An electron and a repulsive charge in a spherical cavity: local-energy bounds

In effective atomic units, H = −½∇² + 1/r acts in the 3D continuum region r < 1, with ψ = 0 at r = 1. Bound E, the lowest level with ℓ = 1, from both sides. Levels are counted within that sector.

Bounds, including intermediate ones, are rounded outwards (lower ones down, upper ones up). Gaps and shortfalls come from the printed numbers.

Since 1/r ≥ 1, and the lowest level without it is at least 10.09, E ≥ 11.09.

Put r = x and write the radial function as r f(x). On 0 < x < 1,
  Hf = [−x f″ − 4f′ + 2f]/(2x).
The boundary condition is f(1) = 0. If f > 0 inside, E lies between the extremes of the local energy e = Hf/f (Barta). For e to stay finite, f needs f′(0) = ½f(0) (the cusp) and f″(1) = −4f′(1).

For f = a₀ + a₁x + a₂x² + a₃x³ that means a₀ − 2a₁ = 0, a₀ + a₁ + a₂ + a₃ = 0 and 2a₁ + 5a₂ + 9a₃ = 0, so f = 8 + 4x − 25x² + 13x³ = (1 − x)(8 + 12x − 13x²). Then e = (129 − 13x)/(8 + 12x − 13x²), which is least near x = 0.51 and greatest at x = 1, so 11.39 ≤ E ≤ 116/7.

Degree 5 allows:
  f = (1 − x)(6 + 9x − 5x² − 11x³ + 6x⁴) = 6 + 3x − 14x² − 6x³ + 17x⁴ − 6x⁵,
  f′ = 3 − 28x − 18x² + 68x³ − 30x⁴,
  f″ = −28 − 36x + 204x² − 120x³,
  2x·Hf = 146x + 80x² − 488x³ + 274x⁴ − 12x⁵,
  e = (73 + 113x − 131x² + 6x³)/(6 + 9x − 5x² − 11x³ + 6x⁴).
Expand both polynomials in x^j(1 − x)^(4 − j):
j | numerator | denominator | ratio
0 | 73 | 6 | 12.17
1 | 405 | 33 | 12.27
2 | 646 | 58 | 11.14
3 | 375 | 30 | 12.50
4 | 61 | 5 | 12.20
The denominators are positive, so f has no other zero and e is a weighted mean of the ratios. Rows 2 and 3, rounded outwards, prove 11.13 ≤ E ≤ 12.50. Subdivision sharpens that to 11.81 ≤ E ≤ 12.25, with e least near x = 0.47.

Degree 7 does better:
  f = (1 − x)(28 + 42x − 22x² − 48x³ + 4x⁴ + 30x⁵ − 11x⁶) = 28 + 14x − 64x² − 26x³ + 52x⁴ + 26x⁵ − 41x⁶ + 11x⁷,
  f′ = 14 − 128x − 78x² + 208x³ + 130x⁴ − 246x⁵ + 77x⁶,
  f″ = −128 − 156x + 624x² + 520x³ − 1230x⁴ + 462x⁵,
  2x·Hf = 668x + 340x² − 1508x³ − 936x⁴ + 2266x⁵ − 852x⁶ + 22x⁷,
  e = (334 + 504x − 250x² − 718x³ + 415x⁴ − 11x⁵)/(28 + 42x − 22x² − 48x³ + 4x⁴ + 30x⁵ − 11x⁶).
Expand both polynomials in x^j(1 − x)^(6 − j):
j | numerator | denominator | ratio
0 | 334 | 28 | 11.929
1 | 2508 | 210 | 11.943
2 | 7280 | 608 | 11.974
3 | 10002 | 844 | 11.851
4 | 6811 | 568 | 11.991
5 | 2189 | 184 | 11.897
6 | 274 | 23 | 11.913
Rows 3 and 4, rounded outwards, prove 11.850 ≤ E ≤ 11.992. Subdivision sharpens that to 11.911 ≤ E ≤ 11.941, with e least near x = 0.97.

The next level in the sector is Δ ≈ 20.2 higher. Polynomials fitted to flatten e about a numerical solution's energy, checked exactly, give:
degree | lower | upper | gap/Δ | seconds
5 | 11.80 | 12.07 | 0.013 | 0.007
7 | 11.9229 | 11.9303 | 3.7e-4 | 0.01
9 | 11.92650 | 11.92663 | 6.4e-6 | 0.01
11 | 11.9265644 | 11.9265658 | 6.9e-8 | 0.02

At E ≈ 11.93 the eigenfunction's series begins 1 + 0.5x − 2.29x² − 0.917x³ + 1.88x⁴ + 0.641x⁵, and f/28 begins 1 + 0.5x − 2.29x² − 0.929x³ + 1.86x⁴ + 0.929x⁵. The printed f of degree 7 has ⟨r⟩ ≈ 0.6008, against 0.6009 for the eigenfunction (both uncertified). Its bounds are 0.0015 Δ apart, while its mean energy is only 2.1e-8 Δ above E (from unrounded values). The comparison bound falls short of the best upper bound by 0.041 Δ (potential's minimum).

The sector's lowest level of H + g/r is concave in g, with slope ⟨1/r⟩. Local-energy bounds put it above 13.721 at g = 1, above 10.095 at g = −1 and below 11.927 at g = 0. The two chords give 1.794 ≤ ⟨1/r⟩ ≤ 1.832. By the virial theorem the mean pressure on the wall is P = (2E − ⟨1/r⟩)/(4π), so 1.7523 ≤ P ≤ 1.7555.